A moment bootstrap for the pair-hopping model on the square lattice at n = 1

Spin-½ electrons move on an infinite two-dimensional lattice. The bond vectors, in the lattice basis, are (1,0), (0,1). Each site has four bonds.

  H = Σ_bonds [−t T_ij − W P_ij],

with T_ij = Σ_σ (c†_iσ c_jσ + h.c.), q_i = n_i − 1 and P_ij = c†_i↑ c†_i↓ c_j↓ c_j↑ + h.c. Here t = 1 and W = −2. There is n = 1 electron per site, and e is the ground-state energy per site. Which families of operators raise the lower bound on e most?

Bounds on e are rounded outwards (lower ones down, upper ones up), and a tiny safety margin can shift even round values. Gaps and percentages come from the rounded bounds.

For any operators O_a, the matrix ⟨O_a† O_b⟩ is positive semidefinite. The expectation values (moments) of a ground state averaged over the symmetries of H, particle–hole included, obey this. So the least energy of all symmetric moments that do, and that have the given density, is a lower bound, which a sum of squares certifies. Sites are named by position, so 10 is the site at (1,0). The equation of motion
  [c↑(11), H] = −[c↑(01) + c↑(10) + c↑(12) + c↑(21)] + 2 c†↓(11) [c↓(01) c↑(01) + c↓(10) c↑(10) + c↓(12) c↑(12) + c↓(21) c↑(21)]
suggests which O to try.

Positive density matrices on single bonds, kept throughout, give e ≥ −4.0001. At that optimum the amplitudes g = ⟨c†_i↑ c_j↑⟩ around a site have Σg² = 4 × 0.000² ≈ 0.000, within Pauli's limit ⟨n↑⟩(1 − ⟨n↑⟩) = 0.500 × 0.500 ≈ 0.250. Operators are taken from windows: those of radius 0 to 2, counted in bonds, around the sites 00 01 02 10 11 hold 5, 14 and 27 sites. Taking as O every c_i and c†_i in the largest window gains nothing at this precision. That optimum has Σg² = 4 × 0.000² ≈ 0.000. The site is empty, spin up, spin down or doubly occupied with probabilities 0.500, 0, 0 and 0.500, for which Cauchy–Schwarz allows 0(√0.500 + √0.500)² ≈ 0.000. Adding b_iσ = (2n_i,−σ − 1)c_iσ gains nothing at this precision.

Upper bounds come from trial states. Uncorrelated sites, filled at random, have energy 0. A Hartree–Fock state with no appreciable local spins and about equal densities on all sites gives e ≤ −1.3527. Separate strips holding 7/8 of the bonds, in matrix-product states of bond dimension 120, give e ≤ −1.9747. A gap is the distance from a lower bound to −1.9747, relative to the energy 1.9747 gained over the uncorrelated sites.

Each round now tries every remaining family and keeps the best. One-site operators fill the window of radius 2, and the others that of radius 1, which has 19 bonds. Here a pair i, j is a bond; l is two bonds from i; S is the spin. Adjoints and all spin components are included. The 4-site ρ is the density matrix of the sites 00 01 10 11. A ground state also has ⟨[H, O]⟩ = 0, which is tried for number-conserving O of low degree whose equation needs no new moments. Each entry is the rise of the rounded lower bound, in percent of the distance 2.0254 from −4.0001 to the upper bound, and 0 stands for anything under 0.05.
family | new moments at first | round 1 | round 2
{n_i, n_i², S_i, c†_i c_j} | 139 | 0 | 0.2
{c_i c_i, c_i c_j} | 53 | 0 | 0
q_i c_j | 67 | 0 | 0.1
S_i c_j | 92 | 0 | 0.2
c†_i c_j c_j | 67 | 0 | 0
S_i S_j | 51 | 0 | 0
q_i b_j | 67 | 0 | 0.1
c_i c_l | 86 | 0 | 0
S_i c_l | 221 | 0 | 0
4-site ρ | 96 | 56.4 | kept
⟨[H, O]⟩ = 0 | 0 | no equations | no equations

In the ladder each row adds to those above it. The last columns are some uncertified means at one optimum. Sums and limits use their unrounded values.
added | moments | largest matrix | seconds for this solve alone | lower bound | gap | T_ij | P_ij | Σg² | its Cauchy–Schwarz limit
bonds only | 7 | 4 | <0.1 | −4.0001 | 103% | 0.000 | −1.000 | 0.000 | 0.000
c_i | 15 | 27 | <0.1 | −4.0001 | 103% | 0.000 | −1.000 | 0.000 | 0.000
b_i | 32 | 54 | <0.1 | −4.0001 | 103% | 0.000 | −1.000 | 0.000 | 0.000
4-site ρ | 128 | 54 | 0.1 | −2.8571 | 45% | 0.036 | −0.696 | 0.0003 | 0.006
{n_i, n_i², S_i, c†_i c_j} | 257 | 93 | 0.5 | −2.8531 | 44% | 0.030 | −0.698 | 0.0002 | 0.005
all the others at once | 1479 | 262 | 8 | −2.5001 | 27% | 0.00001 | −0.625 | 0.000 | 0.000

From the bound −2.8531 after round 2, leaving out 4-site ρ costs 1.1470; {n_i, n_i², S_i, c†_i c_j} costs 0.0040; c_i costs next to nothing; b_i costs next to nothing.

The gap 0.5254 of the best bound splits among the terms of H by the difference of their uncertified means:
term | coefficient per site | mean in the bound | in the best trial state | part of the gap
T_ij | −2 | 0.00001 | 0.0155 | −0.031
P_ij | 4 | −0.6250 | −0.4860 | 0.556

Result: −2.5001 ≤ e ≤ −1.9747, a gap of 27%. The best mean-field energy found, −1.3527, is too high by 0.6220 to 1.1474.